The three lowest ³D levels of He, with the repulsion screened at κ = 0.06

Two electrons move in continuous space around a fixed nucleus of charge 2. In atomic units,
H = p₁²/2 + p₂²/2 − 2/r₁ − 2/r₂ + exp(−0.06r₁₂)/r₁₂.
The ³D sector has L = 2, even parity and antisymmetry in the positions of 1 and 2. Its continuum starts at E∞ = −2, the 1s energy of He⁺. Enclose its lowest levels E₁ ≤ E₂ ≤ E₃, relative to the binding energies Bₖ = E∞ − Eₖ, taking the bound on E₄ from a homotopy.

Bounds and the final ranges are rounded outwards (lower ends down, upper ends up), but Ritz values along the path to the nearest. Gaps, shortfalls and margins come from the printed numbers, unless stated otherwise.

The start. Dropping exp(−0.06r₁₂)/r₁₂ leaves the hydrogenic H(0), whose lowest ³D levels are at least −2.22223 (1s3d), −2.12500 (1s4d), −2.08000 (1s5d), −2.05556 (1s6d), −2.04082 (1s7d), −2.03125 (1s8d), −2.02470 (1s9d), −2.02000 (1s10d), −2.01653 (1s11d), −2.01389 (1s12d) and −2.01184 (1s13d).

The homotopy. H(t) = H(0) + t × exp(−0.06r₁₂)/r₁₂ increases with t, so a lower bound on a level holds for all later t. Each step picks a t at which level j is still under the known bound ρ on level j + 1, and bounds level j by Temple's inequality, Eⱼ ≥ ⟨H⟩ − σ²/(ρ − ⟨H⟩), for a function of 179 terms with variance σ². It starts from H(0)'s level 6 less a small allowance, and rounds each bound down:
t | known | ⟨H(t)⟩ | σ² | new
0.785 | E₆ ≥ −2.03126 | −2.031447 | 4.24e-8 | E₅ ≥ −2.03168
1 | E₅ ≥ −2.03168 | −2.037570 | 3.65e-8 | E₄ ≥ −2.03758
So the index falls from 6 to 4, and that level's Ritz value at t = 1 is −2.03757.

The lowest Ritz values along the path, in the homotopy's space of 179 terms:
t | E₁ | E₂ | E₃ | E₄ | E₅
0 | −2.22222 | −2.12500 | −2.08000 | −2.05556 | −2.04082
0.25 | −2.18288 | −2.10659 | −2.07035 | −2.05006 | −2.03745
0.5 | −2.14976 | −2.09112 | −2.06215 | −2.04529 | −2.03446
0.75 | −2.12262 | −2.07835 | −2.05524 | −2.04115 | −2.03180
1 | −2.10109 | −2.06798 | −2.04944 | −2.03757 | −2.02943

Temple and Lehmann. Take the bound on E₄ as ρ = −2.03758. No level lies between E₃ and ρ, so (H − E₃)(H + 2.03758) ≥ 0. Any ψ with ⟨H⟩ < −2.03758 and variance σ² then gives E₃ ≥ ⟨H⟩ − σ²/(−2.03758 − ⟨H⟩). Temple's bound uses the third Rayleigh–Ritz function, and Lehmann's the function that maximizes the right-hand side, among
ψ = [w₂²P(Ω) + w₁w₂P(Ω − 2) + w₁²P(Ω − 4)] exp(−2r₁ − 0.26r₂) + [w₂²P(Ω − 2) + w₁w₂P(Ω − 3)] exp(−2r₁ − 2r₂) − (1 ↔ 2),
where wⱼ = xⱼ + iyⱼ, and each P(n) is any polynomial of degree n in r₁, r₂, r₁₂ (absent for n < 0). The table gives the Ritz upper bound, that function's variance, the two lower bounds, and the gap from Lehmann to Ritz.
Ω | terms | Ritz | σ² | Temple | Lehmann | gap/B₃ | seconds
1 | 4 | −0.080 | 1.34 | – | – | – | 0.02
2 | 12 | −2.0486 | 2.64e-4 | −2.073 | −2.062 | 0.27 | 0.06
3 | 28 | −2.0491 | 8.37e-5 | −2.0564 | −2.0508 | 0.034 | 0.1
4 | 57 | −2.04943 | 1.385e-5 | −2.0506 | −2.04966 | 0.0047 | 0.3
5 | 103 | −2.049435 | 4.05e-6 | −2.04978 | −2.049476 | 8.3e-4 | 0.9
6 | 171 | −2.0494365 | 6.28e-7 | −2.049490 | −2.0494457 | 1.9e-4 | 2
Up to Ω = 1 the Ritz value exceeds −2.03758, so no lower bound is given. Interval arithmetic certifies −2.0494457 ≤ E₃ ≤ −2.0494365, and the upper bound gives the scale B₃ ≈ 0.04944.

A certificate of 10 terms:
ψ = (1 + 0.012r₁₂ − 0.019r₂² − 0.00037r₁r₂ + 0.00038r₁r₁₂ − 0.00077r₁₂² + 0.00081r₂³ − 0.00000059r₁r₁₂² + 0.000014r₁₂³) w₂² exp(−2r₁ − 0.26r₂) + (0.97r₁₂) w₂² exp(−2r₁ − 2r₂) − (1 ↔ 2)
has ⟨H⟩ ≈ −2.04870 and σ² ≈ 2.43e-5. Subtracting 2.43e-5/0.01112 gives E₃ ≥ −2.0509, which is 0.030 B₃ short of the upper bound. Refitting without each term in turn, with unrounded coefficients, multiplies the shortfall by 7.5, 1.4, 10, 1.0, 1.0, 1.3, 12, 1.0, 1.3, 1.3.

What mattered for E₃. With the space at Ω = 5 restricted in one way at a time, the unrounded bounds lie this far from the unrounded Ritz value at Ω = 6, in units of B₃:
restriction | terms | Ritz above | Lehmann below
full space | 103 | 2.5e-5 | 7.8e-4
without exp(−2r₁ − 2r₂) | 80 | 1.6e-4 | 0.0014
no r₁₂ in P | 46 | 3.5e-4 | 0.0016
even powers of r₁₂ in P | 65 | 1.1e-4 | 0.0013
P linear in r₁₂ | 75 | 2.7e-5 | 8.7e-4
P quadratic in r₁₂ | 91 | 2.5e-5 | 7.9e-4
only the factor w₂² | 76 | 3.0e-5 | 8.7e-4

Level 2. The lower bound on E₃, rounded down, now serves as ρ = −2.0495, with
ψ = [w₂²P(Ω) + w₁w₂P(Ω − 2) + w₁²P(Ω − 4)] exp(−2r₁ − 0.42r₂) + [w₂²P(Ω − 2) + w₁w₂P(Ω − 3)] exp(−2r₁ − 2r₂) − (1 ↔ 2).
Ω | terms | Ritz | σ² | Temple | Lehmann | gap/B₂ | seconds
1 | 4 | −2.044 | 0.00331 | – | – | – | 0.03
2 | 12 | −2.0655 | 5.66e-4 | −2.101 | −2.079 | 0.20 | 0.04
3 | 28 | −2.06781 | 8.93e-5 | −2.0727 | −2.06877 | 0.014 | 0.08
4 | 57 | −2.067975 | 5.74e-6 | −2.06829 | −2.068070 | 0.0014 | 0.2
5 | 103 | −2.0679807 | 3.59e-7 | −2.068001 | −2.0679893 | 1.3e-4 | 0.8
6 | 171 | −2.06798084 | 2.04e-8 | −2.0679820 | −2.06798149 | 9.6e-6 | 2
Up to Ω = 1 the Ritz value exceeds −2.0495, so no lower bound is given. At Ω = 2, by the unrounded values, Lehmann gives up about 5.0e-4 in ⟨H⟩ to cut σ² from 5.66e-4 to 2.11e-4. So −2.06798149 ≤ E₂ ≤ −2.06798084, and the upper bound gives the scale B₂ ≈ 0.06798.

A certificate of 9 terms:
ψ = (1 + 0.022r₁₂ + 0.02r₂² − 0.023r₁r₂ + 0.023r₁r₁₂ − 0.00099r₁₂² − 0.0029r₂³ + 0.001r₁r₂² − 0.001r₁r₁₂²) w₂² exp(−2r₁ − 0.42r₂) − (1 ↔ 2)
has ⟨H⟩ ≈ −2.06760 and σ² ≈ 4.51e-5. Subtracting 4.51e-5/0.0181 gives E₂ ≥ −2.0701, which is 0.031 B₂ short of the upper bound. Refitted without each term in turn, the shortfall grows by factors of 5.6, 1.4, 3.2, 1.5, 1.5, 1.3, 15, 1.3, 1.3.

Where the slack in E₂ is. By quadrature, each range of the larger distance holds these shares of the Ritz function's probability and variance:
max(r₁, r₂) | probability at Ω = 5 | σ² at Ω = 2 | σ² at Ω = 5
below 0.2 | < 0.1% | < 0.1% | 0.1%
0.2 to 2 | 0.1% | 50.7% | 52.1%
2 to 20 | 63.8% | 45.2% | 40.1%
20 to 40 | 36.1% | 4.1% | 7.5%
above 40 | < 0.1% | < 0.1% | 0.2%

Level 1. The lower bound on E₂, rounded down, now serves as ρ = −2.068, with
ψ = [w₂²P(Ω) + w₁w₂P(Ω − 2) + w₁²P(Ω − 4)] exp(−2r₁ − 0.56r₂) + [w₂²P(Ω − 2) + w₁w₂P(Ω − 3)] exp(−2r₁ − 2r₂) − (1 ↔ 2).
Ω | terms | Ritz | σ² | Temple | Lehmann | gap/B₁ | seconds
0 | 1 | −2.08 | 0.00371 | −2.39 | −2.39 | 3.1 | 0.02
1 | 4 | −2.098 | 5.86e-4 | −2.118 | −2.111 | 0.13 | 0.02
2 | 12 | −2.1008 | 1.33e-4 | −2.1049 | −2.1019 | 0.011 | 0.06
3 | 28 | −2.10107 | 1.46e-5 | −2.10152 | −2.10120 | 0.0013 | 0.2
4 | 57 | −2.1010879 | 1.15e-6 | −2.101123 | −2.101102 | 1.4e-4 | 0.3
5 | 103 | −2.10108845 | 7.61e-8 | −2.1010908 | −2.1010897 | 1.2e-5 | 1
6 | 171 | −2.101088466 | 5.20e-9 | −2.10108863 | −2.10108857 | 1.0e-6 | 2
At Ω = 2, by the unrounded values, Lehmann gives up about 2.9e-4 in ⟨H⟩ to cut σ² from 1.33e-4 to 4.46e-5. So −2.10108857 ≤ E₁ ≤ −2.101088466, and the upper bound gives the scale B₁ ≈ 0.1011.

A certificate of 8 terms:
ψ = (1 + 0.3r₂ + 0.031r₁₂ − 0.069r₁r₂ + 0.068r₁r₁₂ + 0.0048r₂³ + 0.0061r₁r₂r₁₂ − 0.006r₁r₁₂²) w₂² exp(−2r₁ − 0.56r₂) − (1 ↔ 2)
has ⟨H⟩ ≈ −2.101032 and σ² ≈ 2.24e-5. Subtracting 2.24e-5/0.033032 gives E₁ ≥ −2.10172, which is 0.0062 B₁ short of the upper bound. Refitted without each term in turn, the shortfall grows by factors of 7.0, 5.2, 2.5, 2.7, 2.6, 9.3, 1.7, 1.7.

Uncertified moments of three trial functions for E₁, where a cusp is the mean logarithmic slope of ψ at contact:
function | Ritz, Ω = 2 | Lehmann, Ω = 2 | Ritz, Ω = 6
⟨r₁⟩ = ⟨r₂⟩ | 4.965 | 4.757 | 5.126
⟨r₁₂⟩ | 9.216 | 8.801 | 9.537
⟨1/r₁₂⟩ | 0.1242 | 0.1298 | 0.1216
cusp in r₁ (Kato's value: −2) | −1.999 | −2.000 | −2.000

What the starting level buys:
start at t = 0 | steps in t | E₄ ≥ | margin over E₃'s upper bound, in B₃
E₄ ≥ −2.05556 | none | −2.05556 | too low
E₅ ≥ −2.04082 | 0.755 | −2.04132 | 0.16
E₆ ≥ −2.03126 | 0.785, 1 | −2.03758 | 0.24
E₇ ≥ −2.0247 | 0.805, 1, 1 | −2.03758 | 0.24
E₈ ≥ −2.02 | 0.82, 1, 1, 1 | −2.03758 | 0.24
E₉ ≥ −2.01653 | 0.83, 1, 1, 1, 1 | −2.03758 | 0.24
E₁₀ ≥ −2.01389 | 0.83, 1, 1, 1, 1, 1 | −2.03758 | 0.24
E₁₁ ≥ −2.01184 | 0.835, 1, 1, 1, 1, 1, 1 | −2.03758 | 0.24

What follows. One unit of energy is about 27.211 eV, and the approximate values come from the lower ends. The last 2 columns show how far each lower bound falls short of the best upper one, divided by that level's scale.
k | Bₖ | ≈ Bₖ in eV | H(0) | Lehmann
1 | 0.101088466 to 0.101088570 | 2.75 | 1.2 | 1.0e-6
2 | 0.06798084 to 0.06798149 | 1.85 | 0.84 | 9.6e-6
3 | 0.0494365 to 0.0494457 | 1.35 | 0.62 | 1.9e-4
The fourth ³D level is bound by at most 0.038.